Local energies for a lattice exciton on a star with three arms

The bonds ⟨ij⟩ are 1–2, 1–3, 1–4. An electron hops with amplitude −t and a hole with −t′. They have energy U on the same site and V on bonded sites. Enclose the lowest eigenvalue E₀ for
  (a) t = 2; t′ = 1; U = −2; V = −1
  (b) t = 1; t′ = 4; U = −3; V = −2
  (c) t = 1; t′ = 4; U = −8; V = −1

Bounds are rounded outwards (lower ones down, upper ones up). Percentages come from the rounded numbers as printed.

(a) Let ψ depend on the particles' sites, in the order named. No off-diagonal element is positive, so by Perron–Frobenius some ground state is nonnegative and has every symmetry. Up to the site permutations (2 3 4) and (2 3), the amplitudes (with their weights) are ψ₁ on [1,1] (1), ψ₂ on [1,2] (3), ψ₃ on [2,1] (3), ψ₄ on [2,2] (3), ψ₅ on [2,3] (6). The weight w counts the configurations that share an amplitude. H is symmetric for the squared norm Σ wψ², and ⟨H⟩ = Σ wψ(Hψ)/Σ wψ². On the amplitudes, H acts as
  (Hψ)₁ = −2ψ₁ − 3ψ₂ − 6ψ₃
  (Hψ)₂ = −ψ₁ − ψ₂ − 2ψ₄ − 4ψ₅
  (Hψ)₃ = −2ψ₁ − ψ₃ − ψ₄ − 2ψ₅
  (Hψ)₄ = −2ψ₂ − ψ₃ − 2ψ₄
  (Hψ)₅ = −2ψ₂ − ψ₃
The row sums are −11, −8, −6, −5, −3, so E₀ ≥ −11 (Gershgorin).

For any positive ψ, the lowest level is a weighted average of the entry-by-entry ratios Hψ/ψ, as the overlap of ψ with that nonnegative ground state shows. So the least ratio is a lower bound (Barta), while ⟨H⟩ is an upper bound. ψ = (4, 2, 2, 2, 1) gives Hψ = (−26, −14, −14, −10, −6), with ratios −6.5, −7, −7, −5, −6. The least gives E₀ ≥ −7, and ⟨H⟩ = (−104 − 84 − 84 − 60 − 36)/(16 + 12 + 12 + 12 + 6) = −184/29 ≤ −6.3448.

ψ = (17, 8, 9, 6, 4) gives Hψ = (−112, −53, −57, −37, −25), with ratios of about −6.59, −6.625, −6.33, −6.17, −6.25. The least gives E₀ ≥ −53/8 = −6.625, and ⟨H⟩ = (−1904 − 1272 − 1539 − 666 − 600)/(289 + 192 + 243 + 108 + 96) = −5981/928 ≤ −6.4450.

ψ = (49, 23, 25, 16, 11) gives Hψ = (−317, −148, −161, −103, −71), with ratios of about −6.47, −6.43, −6.44, −6.44, −6.45. The least gives E₀ ≥ −317/49 ≥ −6.4694, and ⟨H⟩ = (−15533 − 10212 − 12075 − 4944 − 4686)/(2401 + 1587 + 1875 + 768 + 726) ≤ −6.4496.

Hence −6.4694 ≤ E₀ ≤ −6.4496, a gap of 0.44% of the trial energy's depth below the best unsymmetrized configuration (at −2). Numerically (uncertified) E₀ ≈ −6.4497, so the lower bound has over 99% of the slack.

(b) Now
  (Hψ)₁ = −3ψ₁ − 12ψ₂ − 3ψ₃
  (Hψ)₂ = −4ψ₁ − 2ψ₂ − ψ₄ − 2ψ₅
  (Hψ)₃ = −ψ₁ − 2ψ₃ − 4ψ₄ − 8ψ₅
  (Hψ)₄ = −ψ₂ − 4ψ₃ − 3ψ₄
  (Hψ)₅ = −ψ₂ − 4ψ₃
The row sums are −18, −9, −15, −8, −5, so E₀ ≥ −18.

ψ = (4, 2, 2, 2, 1) gives Hψ = (−42, −24, −24, −16, −10), with ratios −10.5, −12, −12, −8, −10. The least gives E₀ ≥ −12, and ⟨H⟩ = (−168 − 144 − 144 − 96 − 60)/(16 + 12 + 12 + 12 + 6) = −306/29 ≤ −10.5517.

ψ = (13, 7, 6, 4, 3) gives Hψ = (−141, −76, −65, −43, −31), with ratios of about −10.85, −10.86, −10.83, −10.75, −10.33. The least gives E₀ ≥ −76/7 ≥ −10.8572, and ⟨H⟩ = (−1833 − 1596 − 1170 − 516 − 558)/(169 + 147 + 108 + 48 + 54) = −5673/526 ≤ −10.7851.

ψ = (74, 40, 33, 22, 16) gives Hψ = (−801, −430, −356, −238, −172), with ratios of about −10.82, −10.75, −10.79, −10.82, −10.75. The least gives E₀ ≥ −801/74 ≥ −10.8244, and ⟨H⟩ = (−59274 − 51600 − 35244 − 15708 − 16512)/(5476 + 4800 + 3267 + 1452 + 1536) ≤ −10.7880.

Hence −10.8244 ≤ E₀ ≤ −10.7880, a gap of 0.47% of the trial energy's depth below the best unsymmetrized configuration (at −3). Numerically E₀ ≈ −10.7882, so the lower bound has over 99% of the slack.

(c) Now
  (Hψ)₁ = −8ψ₁ − 12ψ₂ − 3ψ₃
  (Hψ)₂ = −4ψ₁ − ψ₂ − ψ₄ − 2ψ₅
  (Hψ)₃ = −ψ₁ − ψ₃ − 4ψ₄ − 8ψ₅
  (Hψ)₄ = −ψ₂ − 4ψ₃ − 8ψ₄
  (Hψ)₅ = −ψ₂ − 4ψ₃
The row sums are −23, −8, −14, −13, −5, so E₀ ≥ −23.

ψ = (5, 2, 2, 2, 1) gives Hψ = (−70, −26, −23, −26, −10), with ratios −14, −13, −11.5, −13, −10. The least gives E₀ ≥ −14, and ⟨H⟩ = (−350 − 156 − 138 − 156 − 60)/(25 + 12 + 12 + 12 + 6) = −860/67 ≤ −12.8358.

ψ = (16, 6, 5, 5, 2) gives Hψ = (−215, −79, −57, −66, −26), with ratios of about −13.44, −13.17, −11.4, −13.2, −13. The least gives E₀ ≥ −215/16 = −13.4375, and ⟨H⟩ = (−3440 − 1422 − 855 − 990 − 312)/(256 + 108 + 75 + 75 + 24) = −7019/538 ≤ −13.0464.

ψ = (90, 33, 21, 23, 9) gives Hψ = (−1179, −434, −275, −301, −117), with ratios of about −13.1, −13.15, −13.10, −13.09, −13. The least gives E₀ ≥ −434/33 ≥ −13.1516, and ⟨H⟩ = (−106110 − 42966 − 17325 − 20769 − 6318)/(8100 + 3267 + 1323 + 1587 + 486) ≤ −13.1062.

Hence −13.1516 ≤ E₀ ≤ −13.1062, a gap of 0.89% of the trial energy's depth below the best unsymmetrized configuration (at −8). Numerically E₀ ≈ −13.1064, so the lower bound has over 99% of the slack.